Partition function of an Ising ferromagnet on a small-world ring

Spins σ = ±1 on sites a to n have H = −ΣJσσ′ over 20 bonds.
J = 1: al, bc, bj, ef, fg, ij, il, lm, ln
J = 2: ag, an, de, gh, hi, jk, mn
J = 3: ab, cd, ek, kl
Bound ln Z at kT = 4.

Bounds are rounded outwards (lower ones down, upper ones up), and the gaps between them come from the printed numbers.

As a trial state, keep only the tree ab, ag, an, cd, de, ek, fg, gh, hi, jk, kl, ln, mn. Correlations multiply along it, with t₁ = tanh(1/4) = 0.2449, t₂ = tanh(1/2) = 0.4621 and t₃ = tanh(3/4) = 0.6351, so the other bonds' J⟨σσ⟩ are: al via n, t₁t₂; bc via anlked, t₁t₂²t₃⁴; bj via anlk, t₁t₂²t₃²; ef via klnag, t₁²t₂²t₃²; ij via hganlk, t₁t₂⁵t₃; il via hgan, t₁t₂⁴; lm via n, t₁t₂. Gibbs–Bogoliubov adds (2t₁t₂ + t₁t₂⁴ + t₁t₂²t₃² + t₁²t₂²t₃² + t₁t₂⁵t₃ + t₁t₂²t₃⁴)/T to 14 ln 2 + 4 ln cosh(3/4) + 7 ln cosh(1/2) + 2 ln cosh(1/4), so ln Z ≥ 11.708. Retuning the tree's correlations gives 11.765, with ln moving most, to 0.55.

If a random tree contains each bond with probability ρ, then H is the mean of tree models with couplings J/ρ, and convexity bounds ln Z from above. With the two trees
ab, ag, al, bc, bj, cd, ef, ek, gh, ij, kl, ln, mn
ab, ag, an, cd, de, ek, fg, gh, hi, il, jk, kl, lm
equally likely, ln Z ≤ 14 ln 2 + 4 ln cosh(3/4) + (13/2) ln cosh(1/2) + (5/2) ln cosh(1) ≤ 12.603. Weighting all spanning trees by Π|J| makes ρ = |J| times the effective resistance: it runs from about 0.33 on al to about 0.87 on cd. The unrounded values give 12.595.

Any n sites can hold Σρ ≤ n − 1, and within that limit the best ρ evens out |J|/ρ. Taking the densest part each time, and then contracting it, gives ek, kl, with Σ|J| = 6 for two tree bonds; then ab, with Σ|J| = 3 for one tree bond; then cd, with Σ|J| = 3 for one tree bond; then ag, al, an, bc, bj, de, gh, hi, ij, il, jk, lm, ln, mn, with Σ|J| = 21 for eight tree bonds; then ef, fg, with Σ|J| = 2 for one tree bond. So ln Z ≤ 14 ln 2 + 4 ln cosh(3/4) + 8 ln cosh(21/32) + ln cosh(1/2) ≤ 12.469, whatever the signs.

Splitting Z by the relative signs of some spins merges them into one, which feels the sum of their fields. Each line bounds one branch's ln Z with its own best ρ, after any constant ΣJσσ′/T among the merged spins.
a = m: field 3b + 2g + 2l + 4n; 13 ln 2 + ln cosh(1) + 7 ln cosh(3/4) + 3 ln cosh(2/3) + ln cosh(1/2) ≤ 11.996
a = −m: field 3b + 2g; 13 ln 2 + 4 ln cosh(3/4) + 6 ln cosh(7/12) + ln cosh(1/2) + ln cosh(1/4) ≤ 11.163
a = m = b: field c + 2g + j + 2l + 4n; 3/4 + 12 ln 2 + ln cosh(1) + 6 ln cosh(3/4) + 3 ln cosh(2/3) + ln cosh(1/2) ≤ 11.794
a = m = −b: field −c + 2g − j + 2l + 4n; −3/4 + 12 ln 2 + ln cosh(1) + 6 ln cosh(3/4) + 3 ln cosh(2/3) + ln cosh(1/2) ≤ 10.294
a = −m = b: field c + 2g + j; 3/4 + 12 ln 2 + 3 ln cosh(3/4) + 6 ln cosh(7/12) + ln cosh(1/2) + ln cosh(1/4) ≤ 10.962
a = −m = −b: field −c + 2g − j; −3/4 + 12 ln 2 + 3 ln cosh(3/4) + 6 ln cosh(7/12) + ln cosh(1/2) + ln cosh(1/4) ≤ 9.462
The table sums Z over these branches and those of further splits, giving each its own retuned tree for the lower bound. The spins are picked greedily for the upper bound, in an untimed search. Gaps are relative to ln Z − 14 ln 2, which by enumeration is 2.295.
spins merged | ln Z ≥ | ln Z ≤ | gap | time
am | 11.837 | 12.357 | 23% | 0.1 s
amb | 11.843 | 12.357 | 22% | 0.2 s
ambk | 11.879 | 12.319 | 19% | 0.4 s
ambkd | 11.899 | 12.220 | 14% | 0.7 s
ambkdf | 11.937 | 12.162 | 9.8% | 1 s
ambkdfn | 11.940 | 12.118 | 7.8% | 2 s
ambkdfnc | 11.940 | 12.118 | 7.8% | 3 s

Of two rings of 3 bonds, none is frustrated; of two rings of 4 bonds, none is frustrated. Enumeration gives the levels −35 (×2), −31 (×2), −29 (×4), −27 (×12), … and ln Z = 11.999. Bethe's choice ρ = 1 gives 11.856, which the bounds already show to be too low. At other temperatures, without branching, ln Z is bounded as follows.
T | tree ≥ | exact | reweighted ≤
16 | 9.83 | 9.85 | 9.89
8 | 10.22 | 10.28 | 10.44
2 | 18.54 | 18.63 | 19.08
1 | 35.71 | 35.72 | 35.77